Bazley's bounds for two particles in a three-dimensional trap, with softened dipolar repulsion

Two particles in ℝ³ have H = ½(p₁² + p₂² + r₁² + r₂²) + V in oscillator units, with V = 5/(1 + r³) at distance r. E is the lowest level with relative angular momentum 1 (as for polarized fermions) and an unexcited centre of mass.

Bounds are rounded outwards (lower ones down, upper ones up). Gaps and other percentages come from the printed numbers.

Write the state as f(r) times the free r exp(−r²/4). On f, H = 4 + K + V, and means ⟨…⟩ have the weight r⁴ exp(−r²/2). Here Krᵏ = k rᵏ − k(k + 3) rᵏ⁻², so Kr² = −10 + 2r² and Kr⁴ = −28r² + 4r⁴. ⟨Krᵏ⟩ = 0 and ⟨r⟩ = μ = (8/3)√(2/π) ≈ 2.127692 give ⟨r²⟩ = 5, ⟨r³⟩ = 6μ, ⟨r⁴⟩ = 35, ⟨r⁵⟩ = 48μ, ⟨r⁶⟩ = 315, ⟨r⁷⟩ = 480μ, ⟨r⁸⟩ = 3465, ⟨r⁹⟩ = 5760μ and ⟨r¹¹⟩ = 80640μ.

K has eigenfunctions f₀ = 1, f₁ = 1 − (1/5)r² and f₂ = 1 − (2/5)r² + (1/35)r⁴, at 0, 2 and 4, and ⟨f₁²⟩ = ⟨1 − (2/5)r² + (1/25)r⁴⟩ = 1 − 2 + 7/5 = 2/5 and ⟨f₂²⟩ = ⟨1 − (4/5)r² + (38/175)r⁴ − (4/175)r⁶ + (1/1225)r⁸⟩ = 1 − 4 + 38/5 − 36/5 + 99/35 = 8/35. If P projects on the first n, Schwarz's inequality gives Bazley's V ≥ P(PV⁻¹P)⁻¹P. K plus this smaller operator is an n × n matrix with all other levels untouched, so its levels are lower bounds. V⁻¹ = (1 + r³)/5 needs
⟨f₀|1 + r³|f₀⟩ = ⟨1 + r³⟩ = 1 + 6μ
⟨f₀|1 + r³|f₁⟩ = ⟨1 − (1/5)r² + r³ − (1/5)r⁵⟩ = 1 − 1 + 6μ − (48/5)μ = −(18/5)μ
⟨f₁|1 + r³|f₁⟩ = ⟨1 − (2/5)r² + r³ + (1/25)r⁴ − (2/5)r⁵ + (1/25)r⁷⟩ = 2/5 + 6μ
⟨f₀|1 + r³|f₂⟩ = ⟨1 − (2/5)r² + r³ + (1/35)r⁴ − (2/5)r⁵ + (1/35)r⁷⟩ = (18/35)μ
⟨f₁|1 + r³|f₂⟩ = ⟨1 − (3/5)r² + r³ + (19/175)r⁴ − (3/5)r⁵ − (1/175)r⁶ + (19/175)r⁷ − (1/175)r⁹⟩ = −(18/5)μ
⟨f₂|1 + r³|f₂⟩ = ⟨1 − (4/5)r² + r³ + (38/175)r⁴ − (4/5)r⁵ − (4/175)r⁶ + (38/175)r⁷ + (1/1225)r⁸ − (4/175)r⁹ + (1/1225)r¹¹⟩ = 8/35 + 6μ.
Normalized, V⁻¹ ≈ [[2.753, −2.422, 0.4578], [−2.422, 6.583, −5.066], [0.4578, −5.066, 11.37]], which is inverted before rounding.
n = 1 gives the level 5/(1 + 6μ) ≈ 0.363 < 2, so E − 4 ≥ 0.363.
For n = 2, inverting and adding K gives [[0.537, 0.198], [0.198, 2.225]], with lowest eigenvalue 1.381 − √(0.844² + 0.198²) ≈ 0.514 < 4, so E − 4 ≥ 0.514.
For n = 3, inverting and adding K gives [[0.626, 0.321, 0.118], [0.321, 2.396, 0.163], [0.118, 0.163, 4.156]], with lowest eigenvalue 0.567 < 6, so E − 4 ≥ 0.567.

Rayleigh–Ritz in the same functions gives upper bounds. Here are the bounds on E − 4, with gaps relative to V's shift of this level, about 0.603.
n | lower | upper | gap
1 | 0.363 | 0.741 | 63%
2 | 0.514 | 0.618 | 17%
4 | 0.587 | 0.604 | 2.8%
8 | 0.60186 | 0.60261 | 0.12%
16 | 0.602573 | 0.602587 | 0.0023%
32 | 0.6025836 | 0.6025857 | 0.00035%
The last step divides the gap by 0.0023/0.00035 ≈ 6.6, and 95% of the rest is the lower bound's, measured from the middle of the final enclosure. Inner projections and Rayleigh–Ritz on 16 powers of r, odd ones included (0.11 s), give 0.602585579 ≤ E − 4 ≤ 0.602585624. Altogether 4.602585579 ≤ E ≤ 4.602585624.